Boundary terms in a cluster bound for the extended Hubbard model on a chain with four-rings and four sites per cell at n = 1

Spin-½ electrons move on an infinite one-dimensional lattice with sites A, B, C and D in each cell. Each cell's bonds, with the far end's cell offset in brackets, are of three types:
  α: A–D
  β: B–D, C–D
  γ: A–D(1), D–A(1)
Coordination numbers are 3 for A, 1 for B and C, and 5 for D.

  H = Σ_bonds [−t T_ij + V q_i q_j] + Σ_sites (U/2) q_i²,

with T_ij = Σ_σ (c†_iσ c_jσ + h.c.) and q_i = n_i − 1. Here t = 1, V = 0.5 and U = 4. There is n = 1 electron per site, and e is the ground-state energy per site.

Take the cluster B0 C0 D0 A1 D1 D2, with sites numbered 1 to 6 in that order. Sites are named by position, so B1 is site B of cell 1. Which equalities between the means of equivalent operators raise its lower bound on e most, starting from equal weights?

Bounds are rounded outwards (lower ones down, upper ones up). Gaps and percentages come from the printed numbers.

Averaging a ground state over the lattice's symmetries keeps its energy and gives equivalent terms equal means. The equivalent sites are B ~ C. So if a cluster operator h has the same total coefficient, for each type of term, as one cell of H, then 4e = ⟨h⟩, which is at least the lowest level λ of h over all sectors of particle number and Sᶻ. Particle–hole symmetry makes a chemical potential unnecessary. A cluster's means refer to the lowest state of h, or to a mixture if there are several. The cluster has the bonds α 45, β 13 23, γ 34 46. Equal weights give
  h = −(T_13 + T_23 + T_34 + T_45 + T_46) + 2(q_1² + q_2² + q_4²) + (2/3)(q_3² + q_5² + q_6²) + 0.5(q_1 q_3 + q_2 q_3 + q_3 q_4 + q_4 q_5 + q_4 q_6),
and e ≥ −0.9625. The largest sector has 400 states. Some of the means that should agree are (uncertified)
  q_3² 0.354, q_5² 0.221, q_6² 0.221;
  T_34 0.680, T_46 1.226;
  q_3 q_4 −0.063, q_4 q_6 −0.148.

Upper bounds come from trial states. Uncorrelated sites, filled at random so as to minimize just the on-site terms, have energy 0. A Hartree–Fock state (local spins up to 0.44, a net spin of 0.25 per site) gives e ≤ −0.5639. Matrix-product states of bond dimension 16, 40 and 100 give e ≤ −0.5941, −0.6012 and −0.6024, the last with Sᶻ = 1 per cell. A gap is the distance from a lower bound to −0.6024, relative to the energy 0.6024 gained over the uncorrelated sites.

If operators F and G are equivalent in the lattice, a multiple of F − G may be added to h, and the best one forces ⟨F⟩ = ⟨G⟩. Below, operators are averaged over the permutations generated by (1 2). We write S_i for the spin at i, X_ij = Σ_σ (c†_iσ c_jσ + h.c.)(n_i,−σ − ½), Y_ij = Σ_σ (c†_iσ c_jσ + h.c.)(n_i,−σ − n_j,−σ)² and R_kij = c†_k↑ c†_k↓ (c_i↓ c_j↑ + c_j↓ c_i↑) + h.c. For the five types of operator whose means disagree most, among simple ones on up to three orbitals, imposing just the most violated relation gives
  Y_46 − Y_34, with mean 0.556: e ≥ −0.9425;
  T_46 − T_34, with mean 0.546: e ≥ −0.9444;
  q_3² T_46 − q_6² T_34, with mean 0.291: e ≥ −0.9272;
  q_3² T_45 − q_6² T_45, with mean 0.242: e ≥ −0.9447;
  S_3·S_4 − S_4·S_6, with mean 0.184: e ≥ −0.9451.
Each step below makes such trials and keeps the best, reoptimizing all coefficients. An arrow is a translation, and ~ another symmetry.
step | F | G | their sites | ⟨F⟩, ⟨G⟩ before | both after | lower bound | its rise as a share of the starting gap
1 | q_3² T_46 | q_6² T_34 | D0 A1 D2 ~ D2 D0 A1 | 0.416, 0.125 | 0.309 | −0.9272 | 10%
2 | Y_46 | Y_34 | A1 D2 ~ D0 A1 | 0.892, 0.438 | 0.594 | −0.9138 | 3.7%
3 | q_6² S_4·S_5 | q_3² S_4·S_5 | D2 A1 D1 ~ D0 A1 D1 | −0.014, −0.094 | −0.077 | −0.9083 | 1.5%
4 | q_3² | q_5² | D0 → D1 | 0.336, 0.270 | 0.319 | −0.9057 | 0.7%
5 | X_35 | X_56 | D0 D1 → D1 D2 | 0.093, 0.032 | 0.081 | −0.9038 | 0.5%
6 | T_46 | T_34 | A1 D2 ~ D0 A1 | 0.923, 0.880 | 0.897 | −0.9027 | 0.3%
7 | q_3² T_45 | q_6² T_45 | D0 A1 D1 ~ D2 A1 D1 | 0.420, 0.378 | 0.411 | −0.9017 | 0.3%
8 | S_5·S_6 | S_3·S_5 | D1 D2 → D0 D1 | 0.101, 0.087 | 0.090 | −0.9007 | 0.3%
9 | R_456 | R_435 | A1 D1 D2 ~ A1 D0 D1 | 0.271, 0.262 | 0.266 | −0.9005 | 0.1%
10 | X_63 | X_36 | D2 D0 ~ D0 D2 | 0.064, 0.053 | 0.056 | −0.9003 | 0.1%
11 | q_6² S_3·S_4 | q_3² S_4·S_6 | D2 D0 A1 ~ D0 A1 D2 | −0.029, −0.034 | −0.032 | −0.9001 | 0.1%
12 | S_3·S_4 | S_4·S_6 | D0 A1 ~ A1 D2 | −0.147, −0.151 | −0.148 | −0.9000 | 0.03%

Steps 1, 2, 3, 5, 7, 8, 9, 10, 11 and 12 bring in operators that h did not contain. Rounded to three decimals, the final certificate adds to h
  0.074(q_3² T_46 − q_6² T_34) − 0.024(Y_46 − Y_34) + 0.258(q_6² S_4·S_5 − q_3² S_4·S_5) + 0.439(q_3² − q_5²) + 0.359(X_35 − X_56) + 0.277(T_46 − T_34) + 0.216(q_3² T_45 − q_6² T_45) + 0.713(S_5·S_6 − S_3·S_5) + 0.253(R_456 − R_435) + 0.189(X_63 − X_36) + 0.254(q_6² S_3·S_4 − q_3² S_4·S_6) + 0.098(S_3·S_4 − S_4·S_6).
With 0, 1, 2, … electrons the lowest levels are about 10.50, 5.48, 1.36, −0.90, −2.71, −3.600, −3.600, −3.600, −2.71, −0.90, 1.36, 5.48, 10.50. The proved minimum gives e ≥ −3.6001/4 ≥ −0.9001. A separate certificate, not shown, has less rounded coefficients, and its own minimum over all particle numbers gives −0.9000.

Optimizing the weights of H's terms imposes 4 relations and gives −0.9040. Whole families, with P_ij = c†_i↑ c†_i↓ c_j↓ c_j↑ + h.c. and S_ij = ½ c†_i σ c_j + h.c. (σ being the Pauli matrices), add to that:
family | more relations | lower bound | share of that gap closed
+ X_ij | 4 | −0.9014 | 0.9%
+ q_k² S_i·S_j | 5 | −0.9030 | 0.3%
+ S_k·S_ij | 2 | −0.9030 | 0.3%
+ S_i·S_j | 2 | −0.9031 | 0.3%
+ R_kij | 2 | −0.9032 | 0.3%
+ q_k T_ij | 2 | −0.9033 | 0.2%
+ q_k² T_ij | 3 | −0.9035 | 0.2%
+ q_i² q_j² | 2 | −0.9037 | 0.1%
+ P_ij | 2 | −0.9037 | 0.1%
+ the families on up to two orbitals together | 12 | −0.9002 | 1.3%
+ the families on up to three orbitals together | 26 | −0.8999 | 1.4%
The first eight families' largest mismatches at the optimized weights are X_65 0.102 against X_56 0.043; q_4² S_5·S_6 0.009 against q_4² S_3·S_5 0.001; S_4·S_35 −0.260 against S_4·S_56 −0.296; S_5·S_6 0.096 against S_3·S_5 0.084; R_435 0.266 against R_456 0.250; q_3 T_56 −0.019 against q_6 T_35 −0.037; q_5² T_46 0.259 against q_5² T_34 0.234; q_5² q_6² 0.109 against q_3² q_5² 0.101.
The families Y_ij and q_i q_j, with two relations in all, gain next to nothing alone and have no row. The last row took 0.9 s from a warm start, and the twelve chosen relations reach 99.8% of its gain over their starting point.

The gap 0.2975 of the best bound splits among the terms of H by the difference of their uncertified means:
term | coefficient per site | mean in the bound | in the best trial state | part of the gap
q_i² on A | 0.5 | 0.375 | 0.197 | −0.089
q_i² on B and C | 1 | 0.138 | 0.106 | −0.032
q_i² on D | 0.5 | 0.317 | 0.320 | 0.002
T_ij on α bonds | −0.25 | 1.398 | 0.599 | 0.200
q_i q_j on α bonds | 0.125 | −0.203 | −0.044 | 0.020
T_ij on β bonds | −0.5 | 1.009 | 0.866 | 0.072
q_i q_j on β bonds | 0.25 | −0.101 | −0.076 | 0.006
T_ij on γ bonds | −0.5 | 0.912 | 0.692 | 0.110
q_i q_j on γ bonds | 0.25 | −0.092 | −0.055 | 0.009

Result: −0.8999 ≤ e ≤ −0.6024, a gap of 49%. The lower bound comes from adding the families on up to three orbitals together, by a separate certificate that is not shown. The best mean-field energy found, −0.5639, is too high by 0.0385 to 0.3360.